Counting the levels of FN¹⁵⁺ under −32/9 at R = 6

An electron in ℝ³ has H = −½Δ − 9/r_A − 7/r_B in atomic units, with A and B fixed 6 apart. How many states, not counting spin, lie below E = −32/9?

Intervals for energies are rounded outwards (lower ends down, upper ends up). The percentage comes from the printed numbers.

The united atom, of charge 16, has n < 6 there, or 1 + 4 + 9 + 16 + 25 = 55 states. Separate atoms, each shifted by the other charge over R, have 1 + 4 + 9 + 16 = 30 on A under −43/18 and 1 + 4 + 9 = 14 on B under −37/18. The classical phase space holds 38.2. None of this is a proof.

With ξ = (r_A+r_B)/6, η = (r_B−r_A)/6 and axial angular momentum ±m, 2r_Ar_B(H + 32/9) splits into
X = −∂(ξ²−1)∂ + m²/(ξ²−1) + 64(ξ²−1) − 96ξ and Y = −∂(1−η²)∂ + m²/(1−η²) + 64(1−η²) − 12η.
Its positive prefactor keeps the number of negative directions, so each pair of eigenvalues with αᵢ + βⱼ < 0 is one level under −32/9, whose united-atom name has l = j+m and n = i+l+1. On Laguerre and Legendre series X and Y are diagonal plus squares. Dropping all squares gives αᵢ ≥ 16(2i+m+1) − m²/4 − 126 and βⱼ ≥ l(l+1) − 12. Keeping the squares among the first N and L coefficients raises these floors, and setting the other coefficients to zero gives ceilings. That brackets the number of levels at each m:
N | L | m=0 | m=1 | m=2 | m=3 | m≥4 | states | time
0 | 0 | 0–33 | 0–25 | 0–17 | 0–11 | 0–7 | 0–153 | 1 ms
2 | 3 | 6–30 | 4–21 | 2–12 | 0–6 | 0–2 | 18–112 | 10 ms
3 | 5 | 11–25 | 7–14 | 3–7 | 1–2 | 0 | 33–71 | 20 ms
4 | 7 | 14–20 | 8–10 | 4 | 1 | 0 | 40–50 | 20 ms
5 | 9 | 15–16 | 8–9 | 4 | 1 | 0 | 41–44 | 20 ms
6 | 12 | 15 | 8 | 4 | 1 | 0 | 41 | 30 ms

Here are the eigenvalues, each certified to a unit in its last place, and the last β with which each α has a negative sum. All of them grow with m, so the first empty m ends the list.
m = 0: α = −86.05, −62.20, −33.24, −0.27, …; β = 3.75, 26.13, 33.00, 51.36, 56.59, 68.10, 77.28, 90.54, …. −86.05 pairs up to 77.28 (1sσ to 7iσ); −62.20 pairs up to 56.59 (2sσ to 6gσ); −33.24 pairs up to 33.00 (3sσ to 5dσ).
m = 1: α = −75.5, −48.8, −17.7, …; β = 19.5, 40.1, 46.3, 61.4, 66.8, 78.2, …. −75.5 pairs up to 66.8 (2pπ to 6hπ); −48.8 pairs up to 46.3 (3pπ to 5fπ).
m = 2: α = −64.58, −35.39, −2.27, …; β = 35.18, 53.78, 59.10, 70.82, …. −64.58 pairs up to 59.10 (3dδ to 5gδ); −35.39 pairs up to 35.18 (4dδ).
m = 3: α = −53.3, −21.9, …; β = 50.9, 66.9, …. −53.3 pairs up to 50.9 (4fφ).
m = 4: α = −41.8, …; β = 66.5, …. No sum is negative.
That makes exactly 15 + 2×(8 + 4 + 1) = 41 states.

Compared with the united atom, 6hπ, 6hσ, 6gσ and 7iσ have sunk below −32/9 while 4sσ, 4pπ, 5sσ, 5pσ, 5pπ, 5dπ, 5dδ, 5fδ, 5fφ, 5gφ and 5gγ have risen above −32/9. The last level in is 4dδ, in [−3.5648, −3.5647], and the first out is 4pπ, in [−3.4806, −3.4805]. Phase space was 6.8% too low.

At R = 3, X's last terms become 16(ξ²−1) − 48ξ, and Y's 16(1−η²) − 6η.
m = 0: α = −48.1, −38.8, −24.9, −7.4, 13.1, …; β = 1.7, 11.9, 14.7, 21.1, 28.5, 38.3, 50.2, …. −48.1 pairs up to 38.3 (1sσ to 6hσ); −38.8 pairs up to 38.3 (2sσ to 7hσ); −24.9 pairs up to 21.1 (3sσ to 6fσ); −7.4 pairs up to 1.7 (4sσ).
m = 1: α = −45.67, −33.10, −17.08, 2.03, …; β = 9.44, 17.02, 21.11, 28.85, 38.57, 50.41, …. −45.67 pairs up to 38.57 (2pπ to 6hπ); −33.10 pairs up to 28.85 (3pπ to 6gπ); −17.08 pairs up to 17.02 (4pπ, 5dπ).
m = 2: α = −42.4, −27.4, −9.4, …; β = 17.1, 23.2, 29.7, 39.2, 50.9, …. −42.4 pairs up to 39.2 (3dδ to 6hδ); −27.4 pairs up to 23.2 (4dδ, 5fδ).
m = 3: α = −38.6, −21.5, …; β = 24.9, 31.5, 40.4, …. −38.6 pairs up to 31.5 (4fφ, 5gφ).
m = 4: α = −34.4, −15.6, …; β = 33.8, 42.1, …. −34.4 pairs up to 33.8 (5gγ).
m = 5: α = −30.0, …; β = 44.3, …. No sum is negative.
That makes exactly 17 + 2×(11 + 6 + 2 + 1) = 57 states. From R = 6, the list gains 4pπ, 4sσ, 5gγ, 5gφ, 5fδ, 5dπ, 6hδ, 6gπ, 6fσ and 7hσ but loses 7iσ.

At R = 12, X's last terms become 256(ξ²−1) − 192ξ, and Y's 256(1−η²) − 24η.
m = 0: α = −165.45, −109.62, −49.20, 15.32, …; β = 7.75, 54.20, 69.14, 112.24, 125.99, 165.22, 177.56, …. −165.45 pairs up to 165.22 (1sσ to 6hσ); −109.62 pairs up to 69.14 (2sσ to 4dσ); −49.20 pairs up to 7.75 (3sσ).
m = 1: α = −138.7, −80.5, −17.9, …; β = 39.5, 84.3, 98.7, 140.0, …. −138.7 pairs up to 98.7 (2pπ to 4fπ); −80.5 pairs up to 39.5 (3pπ).
m = 2: α = −111.7, −51.2, …; β = 71.2, 114.4, …. −111.7 pairs up to 71.2 (3dδ).
m = 3: α = −84.6, …; β = 102.9, …. No sum is negative.
That makes exactly 10 + 2×(4 + 1) = 20 states. From R = 6, the list loses 13 levels.